Bottom of the lowest band, from local energies, in a body-centred cubic lattice with space group Ia3̄d

A particle in the infinite continuum has H = −∇² + V, where

V = 2.5 C₁ + 1.5 C₂
C₁ = sin 2x cos y sin z + cyclic
C₂ = cos 3x sin 3y sin 2z + cyclic

Lengths are in units of a/2π and energies of (2πħ/a)²/2m, for a cube of side a. Reciprocal vectors G = (h, j, l) have integer entries with h + j + l even, and |G|² = h² + j² + l². Bound the least energy E₀, which is measured from V's mean. “+ cyclic” adds the two images, under x → y → z → x, of all the terms before it in its sum.

Bounds and percentage ranges are rounded outwards (lower limits down, upper ones up). Percentages come from the printed numbers.

Term by term V ≥ −(2.5×3 + 1.5×3) = −12, and subdividing the cell proves V ≥ v = −3.84. To improve on E₀ ≥ −3.84, write H = (∇ + ∇S)†·(∇ + ∇S) + ε, with S real and periodic. Here ε = V + ∇²S − |∇S|² is the local energy of exp(−S). The first term is nonnegative and annihilates exp(−S), so min ε ≤ E₀ ≤ max ε (Barta).

Build S from C₁ and C₂. Each symmetrized wave C below has −∇²C = tC, so its coefficient in ∇Cᵢ·∇Cⱼ is that in CᵢCⱼ times (tᵢ + tⱼ − t)/2.

wave | t | size at most
C₁ | 6 | 3
C₂ | 22 | 3
C₃ = cos(2x + 2y) + cos(2x − 2y) + cyclic | 8 | 6
C₄ = sin 3x sin 2y cos z − cos 3x sin y sin 2z + cyclic | 14 | 6
C₅ = cos 4x + cos 4y + cos 4z | 16 | 3
C₆ = cos 4x cos 2y − cos 4x cos 2z + cyclic | 20 | 6
C₇ = cos 4x cos 2y cos 2z + cyclic | 24 | 3
C₈ = sin 4x cos 3y sin z + sin 4x cos y sin 3z + cyclic | 26 | 6
C₉ = sin 5x sin 2y cos z + cos 5x sin y sin 2z + cyclic | 30 | 6
C₁₀ = cos(4x + 4y) + cos(4x − 4y) + cyclic | 32 | 6
C₁₁ = sin 6x cos y sin z + cyclic | 38 | 3
C₁₂ = cos 5x sin 3y sin 2z − sin 5x sin 2y cos 3z + cyclic | 38 | 6
C₁₃ = sin 5x sin 4y cos z − cos 5x sin y sin 4z + cyclic | 42 | 6
C₁₄ = cos 4x cos 4y cos 4z | 48 | 1
C₁₅ = sin 5x sin 4y cos 3z + cos 5x sin 3y sin 4z + cyclic | 50 | 6
C₁₆ = cos 6x cos 4y − cos 6x cos 4z + cyclic | 52 | 6
C₁₇ = sin 6x cos 5y sin z + sin 6x cos y sin 5z + cyclic | 62 | 6
C₁₈ = cos(6x + 6y) + cos(6x − 6y) + cyclic | 72 | 6
C₁₉ = sin 6x cos 5y sin 5z + cyclic | 86 | 3
C₂₀ = cos 6x cos 6y cos 4z + cyclic | 88 | 3

C₁² = 3/8 + (1/4) C₁ − (1/16) C₃ + (1/4) C₄ − (1/8) C₅ − (1/8) C₆ − (1/4) C₂ + (1/8) C₇, so |∇C₁|² = 9/4 + (3/4) C₁ − (1/8) C₃ − (1/4) C₄ + (1/4) C₅ + (1/2) C₆ + (5/4) C₂ − (3/4) C₇
C₁C₂ = −(1/4) C₁ + (1/16) C₃ − (1/8) C₄ + (1/8) C₆ − (1/8) C₇ + (1/8) C₈ + (1/8) C₉ − (1/16) C₁₀ + (1/8) C₁₂ + (1/8) C₁₃ + (3/8) C₁₄ − (1/8) C₁₅, so ∇C₁·∇C₂ = −(11/4) C₁ + (5/8) C₃ − (7/8) C₄ + (1/2) C₆ − (1/4) C₇ + (1/8) C₈ − (1/8) C₉ + (1/8) C₁₀ − (5/8) C₁₂ − (7/8) C₁₃ − (15/4) C₁₄ + (11/8) C₁₅
C₂² = 3/8 − (1/8) C₅ − (1/4) C₁₁ + (1/8) C₁₆ + (1/4) C₁₇ − (1/16) C₁₈ − (1/4) C₁₉ + (1/8) C₂₀, so |∇C₂|² = 33/4 − (7/4) C₅ − (3/4) C₁₁ − (1/2) C₁₆ − (9/4) C₁₇ + (7/8) C₁₈ + (21/4) C₁₉ − (11/4) C₂₀

For S = s₁C₁ + s₂C₂, ε has mean −2.25 s₁² − 8.25 s₂², and its terms include C₁ times 2.5 − 6 s₁ − 0.75 s₁² + 5.5 s₁s₂ and C₂ times 1.5 − 22 s₂ − 1.25 s₁².

The coefficients 5/12 and 3/44 would make ∇²S cancel V. Tuned for a term-by-term estimate, S = 0.41 C₁ + 0.058 C₂ gives
ε = −0.405978 + 0.044715 C₁ + 0.013875 C₂ − 0.0087125 C₃ + 0.08364 C₄ − 0.036138 C₅ − 0.10783 C₆ + 0.137965 C₇ − 0.005945 C₈ + 0.005945 C₉ − 0.005945 C₁₀ + 0.002523 C₁₁ + 0.029725 C₁₂ + 0.041615 C₁₃ + 0.17835 C₁₄ − 0.065395 C₁₅ + 0.001682 C₁₆ + 0.007569 C₁₇ − 0.0029435 C₁₈ − 0.017661 C₁₉ + 0.009251 C₂₀.
The waves add up to at most 3.1665 in size, so E₀ ≥ −3.573.

Tuned for the true minimum, S = 0.33 C₁ + 0.065 C₂ gives
ε = −0.27988125 + 0.5563 C₁ − 0.066125 C₂ − 0.0132 C₃ + 0.0647625 C₄ − 0.01983125 C₅ − 0.0759 C₆ + 0.0924 C₇ − 0.0053625 C₈ + 0.0053625 C₉ − 0.0053625 C₁₀ + 0.00316875 C₁₁ + 0.0268125 C₁₂ + 0.0375375 C₁₃ + 0.160875 C₁₄ − 0.0589875 C₁₅ + 0.0021125 C₁₆ + 0.00950625 C₁₇ − 0.003696875 C₁₈ − 0.02218125 C₁₉ + 0.01161875 C₂₀.
Subdivision proves −0.790 ≤ ε ≤ 0.68 everywhere.

Since min ε is concave in S, it can be maximized numerically, and then proved by subdivision. The listed waves join S in order of their terms' sizes in the last ε above. The shortfall is measured from the upper end of −0.4069 ≤ E₀ ≤ −0.4068, which Ritz's method and a Schur complement give in 520 fully symmetric functions (the ground state is positive, so it has that symmetry).

waves in S | rounded coefficients of C₁, C₂ | E₀ ≥ | relative shortfall | time
C₁ and C₂ | 0.34, 0.066 | −0.788 | 94% | 0.5 s
+ C₄, C₆ | 0.34, 0.062 | −0.682 | 68% | 0.7 s
+ C₇, C₁₃, C₁₅ | 0.38, 0.056 | −0.582 | 43% | 0.9 s
+ C₃, C₅, C₁₂, C₁₄, C₁₉ | 0.41, 0.059 | −0.453 | 11% | 1.1 s
+ C₈, C₉, C₁₀, C₁₁, C₁₆, C₁₇, C₁₈, C₂₀ | 0.40, 0.059 | −0.439 | 7.9% | 2.1 s

Add one wave to C₁ and C₂ and optimize again, for six of the 18 others. C₄ with a rounded coefficient of 0.0073 gives E₀ ≥ −0.769 (removing 5.0% of the shortfall), C₆ with −0.0058 gives −0.706 (22%), C₇ with −0.0020 gives −0.756 (8.4%) and C₁₃ with 0.0014 gives −0.750 (10%). C₁₂ and C₁₅ each remove little or nothing.

Second-order perturbation theory gives −2.5²×(3/8)/6 − 1.5²×(3/8)/22 ≈ −0.4290, which is provably too low, by 5.4% to 5.5% of |E₀|.